¹⁴¹Pr in the g7/2–d5/2–d3/2–h11/2–s1/2 shell model with a surface delta force

¹⁴¹Pr is modelled as nine protons outside an inert ¹³²Sn core, in the finite basis of the orbits 0g7/2, 1d5/2, 1d3/2, 0h11/2 and 2s1/2 at ε = 0, 1, 2.4, 2.8 and 3 MeV. They interact only through the surface delta force −4πA δ(Ω₁₂), with all radial integrals set to 1 and A = 0.2 MeV. Bound the ground-state energy E, the lowest of 1,656,029 levels.

After allowing for any numerical error, bounds are rounded outwards (lower ones down, upper ones up). Gaps come from the printed numbers, and each set of other percentages is rounded to sum to 100%, counting any unlisted rest.

Some diagonal elements of the interaction V, in MeV:
g7/2–g7/2, J = 0, 2, 4, 6: −0.80, −0.19, −0.09, −0.05
g7/2–d5/2, J = 1…6: 0, −0.05, 0, −0.10, 0, −0.28
g7/2–d3/2, J = 2…5: −0.41, 0, −0.13, 0
d5/2–d5/2, J = 0, 2, 4: −0.60, −0.14, −0.06
d5/2–d3/2, J = 1…4: 0, −0.07, 0, −0.23
d3/2–d3/2, J = 0, 2: −0.40, −0.08
Between J = 0 pairs in g7/2, d5/2, d3/2, h11/2, s1/2, V ≈ [−0.80, −0.69, −0.57, −0.98, −0.40; −0.69, −0.60, −0.49, −0.85, −0.35; −0.57, −0.49, −0.40, −0.69, −0.28; −0.98, −0.85, −0.69, −1.20, −0.49; −0.40, −0.35, −0.28, −0.49, −0.20].

Average over all determinants of (g7/2)⁸ (d5/2)¹. Pair counts times means of the unrounded V are 28·(−0.114) for g7/2–g7/2 and 8·(−0.100) for g7/2–d5/2. With Σε = 1, this centroid gives E ≤ −2.99.

H is the sum over 36 pairs of V + (ε₁ + ε₂)/8, whose lowest eigenvalues are at least −2.798 (J = 0⁺), −1.247 (J = 2⁺), −0.629 (J = 4⁺) and −0.264 (J = 6⁺). So E ≥ 36·(−2.798) ≥ −100.73. By Sasaki's bound one pair state holds at most (9 − 1)/2 = 4 pairs, so filling the multiplets gives E ≥ 4·(−2.798) + 20·(−1.247) + 12·(−0.629) ≥ −43.68.

Minimizing ⟨H⟩ over two-body density matrices that obey necessary conditions gives a lower bound. Coupled to good angular momentum, the matrix has 160 entries. D, Q and G require ⟨O†O⟩ ≥ 0 for O = aa, a†a† and a†a, and T1 and T2 require ⟨O†O + OO†⟩ ≥ 0 for a†a†a† and a†a†a, in blocks labelled by the rank and parity of O. Where a row's optimum clearly violates a block not yet imposed, one is named.
conditions | blocks, largest size | E ≥ | gap | violated eigenvalue | time
D | 17, 9 | −100.72 | 7656% | G(1⁺): −2.6 | 50 ms
DQ | 34, 9 | −100.72 | 7656% | G(1⁺): −2.6 | 0.1 s
DG | 37, 14 | −5.64 | 110% | Q(0⁺): −0.18 | 0.2 s
DQG | 54, 14 | −5.57 | 105% | T2(9/2⁺): −0.055 | 0.3 s
+T1 | 81, 37 | −5.56 | 104% | T2(9/2⁺): −0.037 | 1 s
+T2 | 112, 118 | −5.28 | 82% | – | 18 s
From above, Hartree–Fock (0.2 s) gives −3.01 and diagonalization in the better parity sector (828,422 states, 68 s) gives −4.25. So −5.28 ≤ E ≤ −4.25 MeV, with the lower bound from the +T2 row, whose own certificate isn't printed. Gaps to that upper bound are shares of 1.26 MeV, the trial state's gain below the centroid.

In the trial state, the DQG certificate's squares make up its gap of 1.32 MeV (G 88%, D 10%, Q 2%). Of its 20 G blocks, these matter most. Listed, from unrounded values, are the lowest eigenvalue at the DQ optimum, the MeV lost if the block is dropped, its squares' value in the trial state, and the main transitions in its leading square.
block | eigenvalue | loss | value | transitions
(1⁺) | −2.55 | 3.5 | 0.34 | 86% h11/2→h11/2, 8% d5/2→d5/2
(3⁺) | −2.55 | 1.2 | 0.28 | 42% d3/2→g7/2, 39% g7/2→g7/2, 5% d3/2→d3/2
(2⁻) | −2.03 | 0.18 | 0.03 | 95% h11/2→g7/2, 5% g7/2→h11/2
(5⁺) | −2.55 | 0.15 | 0.09 | 93% h11/2→h11/2
(2⁺) | −2.34 | 0.11 | 0.12 | 35% d3/2→g7/2, 13% d3/2→d5/2, 13% s1/2→d3/2
(4⁺) | −2.34 | 0.062 | 0.09 | 29% s1/2→g7/2, 26% d5/2→g7/2, 25% d3/2→d5/2
(4⁻) | −2.03 | 0.039 | 0.05 | 35% h11/2→g7/2, 31% h11/2→d3/2, 21% d3/2→h11/2
(3⁻) | −2.03 | 0.024 | 0.09 | 61% h11/2→d5/2, 26% h11/2→g7/2, 12% d5/2→h11/2

The orbits' occupations (uncertified), and the number of pairs in the fullest J = 0 state, with I the total spin:
optimum | g7/2 | d5/2 | d3/2 | h11/2 | s1/2 | pairs | ⟨I²⟩
DQ | 2.92 | 1.84 | 0.99 | 2.80 | 0.45 | 36.00 | −1163.1
DQG | 6.60 | 1.57 | 0.23 | 0.52 | 0.08 | 2.06 | 0.009
+T1 | 6.58 | 1.59 | 0.23 | 0.53 | 0.08 | 2.10 | 0.0
+T2 | 6.52 | 1.70 | 0.22 | 0.48 | 0.07 | 2.11 | 0.8
Hartree–Fock | 7.99 | 1.00 | 0.003 | 0 | <0.001 | 1.00 | 8.8
diagonalization | 6.82 | 1.67 | 0.15 | 0.32 | 0.05 | 1.60 | 8.8

With ⟨H⟩ ≤ −4.25 added, the last rung proves that the lowest state has, on average, 4.38 to 7.81 nucleons in g7/2, 0.35 to 3.59 in d5/2, 0.00 to 1.22 in d3/2, 0.00 to 1.75 in h11/2 and 0.00 to 0.71 in s1/2. So g7/2 holds at least 0.19 fewer than the 8 of simple filling.